Spin-3/2 Ising model on the trillium lattice, with J₁, h and D

The infinite trillium lattice has sites (2,1,−1), (0,0,0), (−1,2,1), (1,−1,2), repeated with periods (4,0,0), (0,4,0) and (0,0,4), with metric R² = x² + y² + z². Each site has a doubled spin S = ±1 or ±3, and H = Σ J SᵢSⱼ + Σ D Sᵢ² − Σ h Sᵢ, counting each pair once, with couplings labelled by symmetry class.

class | R² | example | pairs per site
1 | 6 | (2,1,−1) to (0,0,0) | 3

Bound the ground-state energy per site, E₀, for (J₁, h, D) = (1, 16, 1), (3, 1, 2), (5, 6, 1) and (−3, 1, 2).

With spatial averages M = ⟨S⟩, Q = ⟨S²⟩ and C = ⟨SᵢSⱼ⟩, the energy per site is E = 3J₁C₁ − hM + DQ. An inequality that holds in every state of a small cluster can be averaged over all the cluster's symmetry images. That makes it a linear constraint on these moments in any configuration, periodic or not. Below, a, b, c, … are the values on a cluster's sites, in order, and brackets give the classes of their pairs. Each step adds a constraint that the last optimum violates, and minimizes E again. The steps were picked from a wider search, with the final certificate known.

For (1, 16, 1), E = −16M + Q + 3C₁. Term by term, E ≥ −74 at the moments (M, Q, C₁) = (3, 1, −9).
On the site a (0,0,0), ⟨(a−2)²⟩ = 4 − 4M + Q ≥ 1, as the sum is odd, so L₁ = 3 − 4M + Q ≥ 0. It was −8 at the last optimum; now linear programming gives E ≥ −66 at (3, 9, −9).
On (2,1,−1), (0,0,0) [in class 1], (a+b−3)² ≥ 1 gives L₂ = 4 − 6M + Q + C₁ ≥ 0. It was −14; now E ≥ −86/3 at (2/3, 9, −9).
On the sites of L₂, (a+b−1)² ≥ 1 gives L₃ = −2M + Q + C₁ ≥ 0. It was −4/3; now E ≥ −28 at (1, 9, −7).
On the sites of L₂, −3a − 3b + ab ≥ −9 in all 4² states, so L₄ = 9 − 6M + C₁ ≥ 0. It was −4; now E ≥ −20 at (1, 5, −3).
On the equilateral triangle a (−2,1,−1), b (0,0,0), c (−1,2,1) [all pairs in class 1], (a+b+c−4)² ≥ 1 gives L₅ = 5 − 8M + Q + 2C₁ ≥ 0. It was −4; now E ≥ −18 at (2, 5, 3).
On the sites of L₅, (a+b+c−6)² ≥ 1 gives L₆ = 35 − 36M + 3Q + 6C₁ ≥ 0. It was −4; now E ≥ −52/3 at (5/3, 19/3, 1).
The certificate is E + 52/3 = L₄ + (1/2)L₅ + (1/6)L₆, in which no term is negative. From above, a search of periodic cells suggests S = −1 where z ≡ 0 mod 3; otherwise S = +3 (12-site cell). Per cell SᵢSⱼ sums to 36 over 36 pairs, which matches the optimum, so E₀ = −52/3.
Relative to the ordering energy (a uniformly random configuration’s energy minus this one’s), 5 + 52/3 = 67/3, the gap went 254%, 218%, 51%, 48%, 12%, 3.0%, 0, and dropping one constraint reopens it to 6.0% (L₄), 9.0% (L₅) or 3.0% (L₆). For general couplings the multipliers are 3J₁ − 2D on L₄, (18J₁ − h)/4 on L₅ and (h + 4D − 18J₁)/12 on L₆. Varying D alone, the proof holds for 1/2 ≤ D ≤ 3/2. Below 1/2 the structure is beaten by S = −3 where z ≡ 0 mod 3; otherwise S = +3 (12-site cell), with moments (1, 9, −3).

For (3, 1, 2), E = −M + 2Q + 9C₁. With L₁ to L₆, E ≥ −72 at (−3, 3, −9).
On the sites of L₂, (a+b+1)² ≥ 1 gives L₇ = 2M + Q + C₁ ≥ 0. It was −12; now E ≥ −170/3 at (−1/3, 9, −25/3).
On the sites of L₅, (a+b+c)² ≥ 1 gives L₈ = −1 + 3Q + 6C₁ ≥ 0. It was −24; now E ≥ −65/3 at (2/3, 9, −13/3).
On the sites of L₅, (a+b+c−2)² ≥ 1 gives L₉ = 1 − 4M + Q + 2C₁ ≥ 0. It was −4/3; now E ≥ −64/3 at (1/3, 9, −13/3).
On the sites of L₅, ab + ac + bc ≥ −9 in all 4³ states, so L₁₀ = 3 + C₁ ≥ 0. It was −4/3; now E ≥ −44/3 at (1/3, 19/3, −3).
The certificate is E + 44/3 = (7/12)L₈ + (1/4)L₉ + 5L₁₀. Take S = −3 where z ≡ 0 mod 3; S = +3 for 2; otherwise S = +1 (12-site cell). Per cell SᵢSⱼ sums to −108 over 36 pairs, which matches the optimum, so E₀ = −44/3.
Relative to the ordering energy, 10 + 44/3 = 74/3, the gap went 232%, 170%, 28%, 27%, 0, and dropping one constraint reopens it to 19% (L₈), 1.4% (L₉) or 27% (L₁₀). As Q = 19/3 + (1/3)L₈ − 2L₁₀, any configuration within ε of E₀ has 19/3 − (2/5)ε ≤ Q ≤ 19/3 + (4/7)ε.

For (5, 6, 1), E = −6M + Q + 15C₁. With L₁ to L₁₀, E ≥ −42 at (1, 9, −3).
The certificate is E + 42 = (3/2)L₉ + 12L₁₀ + (1/2)(9 − Q). Take S = −3 where z ≡ 0 mod 3; otherwise S = +3 (12-site cell). Per cell SᵢSⱼ sums to −108 over 36 pairs, which matches the optimum, so E₀ = −42.
Relative to the ordering energy, 5 + 42 = 47, dropping one constraint reopens the gap to 1.4% (L₉) or 34% (L₁₀). For general couplings the multipliers are h/4 on L₉, (6J₁ − h)/2 on L₁₀ and (h − 4D)/4 on (9 − Q). Varying h alone, the proof holds for 4 ≤ h ≤ 30. Below 4 the structure is beaten by S = −3 where z ≡ 0 mod 3; S = +3 for 2; otherwise S = +1 (12-site cell), with moments (1/3, 19/3, −3).

For (−3, 1, 2), E = −M + 2Q − 9C₁. With L₁ to L₁₀, E ≥ −80 at (1, 1, 9).
On the sites of L₂, (a−b+1)² ≥ 1 gives L₁₁ = Q − C₁ ≥ 0. It was −8; now E ≥ −66 at (3, 9, 9).
The certificate is E + 66 = 2L₁₁ + (3 − M) + 7(9 − C₁). Take S = +3 everywhere. Per cell SᵢSⱼ sums to 108 over 12 pairs, which matches the optimum, so E₀ = −66.
Relative to the ordering energy, 10 + 66 = 76, the gap went 18%, 0, and dropping one constraint reopens it to 18% (L₁₁). As Q = 9 + L₁₁ − (9 − C₁), and Q ≤ 9 always, any configuration within ε of E₀ has 9 − (1/7)ε ≤ Q ≤ 9.

The searches whose results were kept took 0.1 s.